Sums of squares for the gap of a qutrit chain with a matrix-product ground state

On an infinite chain with the states |0⟩, |1⟩, |2⟩, Ω has amplitudes ⋯A(s₁)A(s₂)⋯, where
A(0) = [[0,1,−1], [−1,0,0], [−1,0,0]]
A(1) = [[1,0,0], [0,−1,1], [0,−1,1]]
A(2) = [[0,1,1], [−1,0,0], [1,0,0]]
In H = Σhᵢ, each h projects 3 adjacent sites on the kernel of their density matrix in Ω. Bound the bulk gap Δ.

All bounds are rounded outwards (lower ones down, upper ones up). The percentage width comes from the printed bounds, as does the percentage after “at least”, which is rounded down.

The entries of A(s₁)A(s₂)A(s₃) give the 3-site states that occur in Ω:
(1,1): −2|021⟩ − 2|102⟩ + |111⟩ − 2|120⟩ − 2|201⟩ + 4|212⟩
(1,2): −2|020⟩ − 2|022⟩ + |110⟩ + |112⟩ − 2|121⟩ − 2|200⟩ − 2|202⟩
(1,3): 2|020⟩ − 2|022⟩ − |110⟩ + |112⟩ + 2|121⟩ + 2|200⟩ − 2|202⟩
(2,1): 2|002⟩ − |011⟩ + 2|020⟩ + 2|121⟩ + 2|202⟩ − |211⟩ + 2|220⟩
(2,2): −|010⟩ − |012⟩ + 2|021⟩ + 2|120⟩ + 2|122⟩ − |210⟩ − |212⟩ + 2|221⟩
(2,3): |010⟩ − |012⟩ − 2|021⟩ − 2|120⟩ + 2|122⟩ + |210⟩ − |212⟩ − 2|221⟩
(3,1): 2|002⟩ − |011⟩ + 2|020⟩ + 2|121⟩ − 2|202⟩ + |211⟩ − 2|220⟩
(3,2): −|010⟩ − |012⟩ + 2|021⟩ + 2|120⟩ + 2|122⟩ + |210⟩ + |212⟩ − 2|221⟩
(3,3): |010⟩ − |012⟩ − 2|021⟩ − 2|120⟩ + 2|122⟩ − |210⟩ + |212⟩ + 2|221⟩
They span 9 of 27 dimensions. Products of length 2 span all 3×3 matrices and 3 sites have exactly 9 zero-energy states. So on any longer stretch those differ only by their end indices, and Ω is the infinite chain's only one. The range of h, split into the parts P that it does not mix, is the orthogonal complement, spanned by these orthogonal vectors (squared norms in brackets):
P₁: φ₁ = |000⟩ (1); φ₂ = |001⟩ (1); φ₃ = |100⟩ (1); φ₄ = |101⟩ (1); φ₅ = |222⟩ (1)
P₂: φ₆ = |020⟩ − |121⟩ (2); φ₇ = |002⟩ + 2|011⟩ (5); φ₈ = 2|110⟩ + |200⟩ (5); φ₉ = 8|002⟩ − 4|011⟩ − 5|020⟩ − 4|110⟩ − 5|121⟩ + 8|200⟩ (210)
P₃: φ₁₀ = |021⟩ − |120⟩ (2); φ₁₁ = |102⟩ − |201⟩ (2); φ₁₂ = |102⟩ + 4|111⟩ + |201⟩ (18); φ₁₃ = 36|010⟩ + 9|021⟩ − 8|102⟩ + 4|111⟩ + 9|120⟩ − 8|201⟩ (1602)
P₄: φ₁₄ = 2|012⟩ + |122⟩ (5)
P₅: φ₁₅ = |022⟩ − |202⟩ + |220⟩ (3); φ₁₆ = |022⟩ + 2|112⟩ − 2|211⟩ − |220⟩ (10); φ₁₇ = |022⟩ + 6|112⟩ + 2|202⟩ + 6|211⟩ + |220⟩ (78)
P₆: φ₁₈ = 2|210⟩ + |221⟩ (5)

The transfer map E(X) = ΣA(s)XA(s)ᵀ is [[1,2,0,0,2], [2,1,−1,−1,1], [0,1,−1,−1,1], [0,1,−1,−1,1], [2,1,−1,−1,1]] on X₁₁,X₂₂,X₂₃,X₃₂,X₃₃ and [[−1,1,−2,0], [−1,1,0,2], [−2,0,−1,1], [0,2,−1,1]] on X₁₂,X₁₃,X₂₁,X₃₁. From x⁴(x − 4)(x² + 3x + 4)(x² − 8) = 0 its top eigenvalue is λ = 4, with left eigenvector L = [[4,0,0], [0,3,−1], [0,−1,3]] and right R = [[4,0,0], [0,3,1], [0,1,3]]. The next in modulus is 2.83, so the correlation length is 2.89.

Upper bound. Superpose, with phases zˣ = e^(ikx), the states in which site x has B in place of A, where B(0) = e₁₁, B(1) = −e₂₁ − e₃₁, B(2) = −2e₁₁ − e₂₃ − e₃₂ in matrix units eᵢⱼ. A term of H feels only the copies with B under it, and each φ contributes:
φ | N = ⟨φ|BAA + zABA + z²AAB⟩ | tr(N†LNR)/‖φ‖²
φ₁ | −ze₂₂ + ze₂₃ − ze₃₂ + ze₃₃ | 16
φ₂ | −ze₂₁ − ze₃₁ | 16
φ₃ | ze₁₂ − ze₁₃ | 16
φ₄ | ze₁₁ | 16
φ₅ | (−1+2z+z²)e₂₂ + (−1+2z+z²)e₂₃ + (1−2z−z²)e₃₂ + (1−2z−z²)e₃₃ | 384 − 128 cos 2k
φ₆ | (−2+2z)e₁₁ + (−2+2z)e₂₂ + (2−2z)e₂₃ + (−2+2z)e₃₂ + (2−2z)e₃₃ | 128 − 128 cos k
φ₇ | (−z−z²)e₂₂ + (−z+z²)e₂₃ + (−z−z²)e₃₂ + (−z+z²)e₃₃ | 48/5
φ₈ | (−1−z)e₂₂ + (1+z)e₂₃ + (−1+z)e₃₂ + (1−z)e₃₃ | 48/5
φ₉ | (−10+10z)e₁₁ + (2−26z−8z²)e₂₂ + (−2+10z+8z²)e₂₃ + (2−10z−8z²)e₃₂ + (−2−6z+8z²)e₃₃ | 1664/35 − (128/21) cos k − (256/105) cos 2k
φ₁₀ | (−2+2z)e₁₂ + (2−2z)e₁₃ + (−2+2z)e₂₁ + (−2+2z)e₃₁ | 128 − 128 cos k
φ₁₁ | (z+z²)e₁₂ + (z−z²)e₁₃ + (1+z)e₂₁ + (1−z)e₃₁ | 48
φ₁₂ | (z+z²)e₁₂ + (z−z²)e₁₃ + (−1−z)e₂₁ + (−1+z)e₃₁ | 16/3
φ₁₃ | (18−26z−8z²)e₁₂ + (−18+10z+8z²)e₁₃ + (−10+26z)e₂₁ + (−10+10z)e₃₁ | 3712/267 − (640/89) cos k − (256/89) cos 2k
φ₁₄ | (2−2z−z²)e₁₂ + (2−2z−z²)e₁₃ + 2ze₂₁ + 2ze₃₁ | 352/5 − (128/5) cos k − (128/5) cos 2k
φ₁₅ | (−2+5z+2z²)e₂₂ + ze₂₃ − ze₃₂ + (−2+3z+2z²)e₃₃ | 448/3 − (128/3) cos 2k
φ₁₆ | (−1+z²)e₂₂ + (−3+4z+z²)e₂₃ + (−3+4z+z²)e₃₂ + (−1+z²)e₃₃ | 224/5 − (128/5) cos k − (64/5) cos 2k
φ₁₇ | −12ze₁₁ + (−5+2z−z²)e₂₂ + (−3−2z+3z²)e₂₃ + (−3+2z+3z²)e₃₂ + (−5+6z−z²)e₃₃ | 1760/39 − (128/13) cos k − (64/39) cos 2k
φ₁₈ | −2ze₁₂ + 2ze₁₃ + (−1+2z)e₂₁ + (1−2z)e₃₁ | 224/5 − (128/5) cos k
The sum 1192.4 − 355.93 cos k − 216.02 cos 2k, over λ³tr(LR) = 2048, is the energy per site: 0.3030 at k = 0. Copies 0,1,2,3 sites apart overlap by 7/8, 1/8, 1/8, 1/8, and the Fourier sum of all overlaps is the squared norm per site, 71/32. So Δ ≤ 0.137. The single mode Σₓe^(ikx)(Oₓ − ⟨O⟩)Ω with O = |2⟩⟨2| and k = π gives 0.702. Optimizing B on 1, 2, 3, 4 sites (18, 54, 162, 486 parameters, 2 s) gives Δ ≤ 0.133, 0.125, 0.119, 0.118 at k = 0.

Lower bounds. Let εₘ be the least nonzero level of m consecutive terms with open ends. Terms more than 2 apart commute, so their products are ≥ 0, and ‖h‖ ≤ 1. Squaring the block and adding its translates, as Knabe did, then gives Δ ≥ (mεₘ − 2²)/(m − 2), which no length below makes positive. More flexibly, a semidefinite program makes Σᵢⱼhᵢhⱼ/(m − |i − j|) − γΣhᵢ/m + Y⊗1 − 1⊗Y ≥ 0 on the block, where Y acts on the excited states of m − 1 terms, within each class of strings that they connect. Over all translates Y cancels and only distant products are missing, so H² ≥ γH and Δ ≥ γ.
m | largest matrix | εₘ ≥ | unknowns in Y | γ | seconds
3 | 51 | 0.1552 | 444 | fails (≈ −0.18) | 0.3
4 | 141 | 0.1648 | 4188 | 0.0490 | 18
5 | 393 | 0.1533 | – | not run | 0.4

What mattered at m = 4. Each version of that inequality is limited by a worst block state (uncertified), whose products at distance 0, 1, … add up to about the best γ, in units of its energy.
version | % of its energy in the leading parts of h | products by distance | γ
Y = 0 | P₅: 29, P₃: 23, P₂: 20, P₁: 16, the rest: 12 | 1.000, −0.624, −0.672, 0.025 | none
no products beyond distance 2 | P₁: 32, P₅: 28, P₂: 17, P₃: 13, the rest: 10 | 1.000, −0.410, −0.639 | none
full | P₁: 33, P₅: 28, P₂: 16, P₃: 14, the rest: 9 | 1.0000, −0.4020, −0.5945, 0.0455 | 0.0490
The best trial state puts 36, 14, 12, 5, 28, 5% of its energy in P₁, P₂, P₃, P₄, P₅, P₆.

So 0.0490 ≤ Δ ≤ 0.118, a width of 58% of the upper bound. The level ε₅ exceeds Δ by at least 29%. A ring of 9 sites has gap 0.114 (uncertified).